Width of the second band of the optical superlattice −2 cos 2x − 2.5 cos 4x

An atom on the infinite line has H = −d²/dx² + V with V = −2 cos 2x − 2.5 cos 4x, of period π, in recoil units. Bound the width of band 2, counting the lowest as 1.

Bounds are rounded outwards (lower ones down, upper ones up). Percentages, and bounds on the width for this V, come from the printed numbers.

V is even, so by Floquet theory gap n lies between the levels aₙ and bₙ that grow out of cos nx and sin nx. Band 2 runs from max(a₁, b₁) to min(a₂, b₂), and bounding all four as below shows that these are b₁ and a₂. Adding the amplitudes gives V ≥ v = −4.5.

b₁ is the lowest level among sin x, sin 3x, sin 5x, …, where
V sin x = sin x + 0.25 sin 3x − 1.25 sin 5x
V sin 3x = 0.25 sin x − sin 5x − 1.25 sin 7x
V sin 5x = −1.25 sin x − sin 3x − sin 7x − 1.25 sin 9x
Twice the mean of f(H − E)g, for f and g up to sin 5x, is the matrix

  [2 − E, 0.25, −1.25]
  [0.25, 9 − E, −1]
  [−1.25, −1, 25 − E]

At E = 1.927 its pivots in Gaussian elimination (exact in sign) are 0.0730, 6.22 and −0.0625. As one is negative, min–max gives b₁ < 1.927. On the omitted waves H − E ≥ q² + v − E, where q ≥ 7 is the wave number. So the Schur complement is at least the matrix minus Σ uuᵀ/(q² + v − E), with u each wave's column of couplings. For the lower bound take E = 1.926:

omitted | u | denominator
sin 7x | (0, −1.25, −1) | 49 − 4.5 − 1.926 = 42.574
sin 9x | (0, 0, −1.25) | 81 − 4.5 − 1.926 = 74.574

The entries that change are
(2, 2): 7.074 − 1.5625/42.574 ≈ 7.0373
(2, 3): −1 − 1.25/42.574 ≈ −1.0294
(3, 3): 23.074 − 1/42.574 − 1.5625/74.574 ≈ 23.0296

The pivots become 0.0740, 6.19 and 0.268. As none is negative, b₁ ≥ 1.926.

a₂ is the second level among 1, cos 2x, cos 4x, …, where
V × 1 = −2 cos 2x − 2.5 cos 4x
V cos 2x = −1 − 1.25 cos 2x − cos 4x − 1.25 cos 6x
V cos 4x = −1.25 − cos 2x − cos 6x − 1.25 cos 8x
Up to cos 4x the matrix is

  [−2E, −2, −2.5]
  [−2, 2.75 − E, −1]
  [−2.5, −1, 16 − E]

At E = 3.344 its pivots are −6.69, 0.00409 and −2.00. As two are negative, a₂ < 3.344. For the lower bound take E = 3.295:

omitted | u | denominator
cos 6x | (0, −1.25, −1) | 36 − 4.5 − 3.295 = 28.205
cos 8x | (0, 0, −1.25) | 64 − 4.5 − 3.295 = 56.205

The entries that change are
(2, 2): −0.545 − 1.5625/28.205 ≈ −0.6004
(2, 3): −1 − 1.25/28.205 ≈ −1.0443
(3, 3): 12.705 − 1/28.205 − 1.5625/56.205 ≈ 12.6417

The pivots become −6.59, 0.00658 and 1.20. As only one is negative, a₂ ≥ 3.295.

So 1.368 ≤ a₂ − b₁ ≤ 1.418. With other numbers of waves in each sector:

waves | b₁ | a₂ | uncertainty/width | time
2 | [1.911, 1.992] | [3.295, 3.348] | 9.7% | 2 ms
3 | [1.926759, 1.926826] | [3.295, 3.344] | 3.6% | 2 ms
4 | [1.926759, 1.926819] | [3.302002, 3.302087] | 0.011% | 2 ms
5 | [1.92676270, 1.92676273] | [3.302005, 3.302029] | 0.0017% | 2 ms
6 | [1.92676270, 1.92676271] | [3.30200702, 3.30200705] | 2.9×10⁻⁶% | 2 ms

The width therefore lies in [1.37524431, 1.37524435], about 46% of the free value 4 − 1. Against a₂ ≈ 3.30201, the upper bound from three waves, 3.34350, is 0.04149 too high and the lower one, 3.29548, is 0.00653 too low. Using the smallest denominator throughout would leave it 0.00654 too low. Aronszajn's projection of V − v on the same waves leaves it 0.00405 too low.

A band's Wannier function is centred on x = 0 if its two edges have the same parity, and on π/2 otherwise (Kohn, Zak). Certified with up to 24 waves, and rounded outwards:

band | bottom | top | centre
1 | a₀ ≥ −0.86 | a₁ ≤ −0.61 | 0
2 | b₁ ≥ 1.92 | a₂ ≤ 3.31 | π/2
3 | b₂ ≥ 5.09 | b₃ ≤ 8.90 | 0
4 | a₃ ≥ 9.46 | b₄ ≤ 16.02 | π/2

Changing one amplitude:

amplitude of cos 4x | width of band 2
2.5 | [1.33, 1.34]
0 | [2.05, 2.06]
−1.25 | [1.88, 1.89]
−2.5 | [1.37, 1.38]
−5 | [0.690, 0.691]
−7.5 | [0.334, 0.335]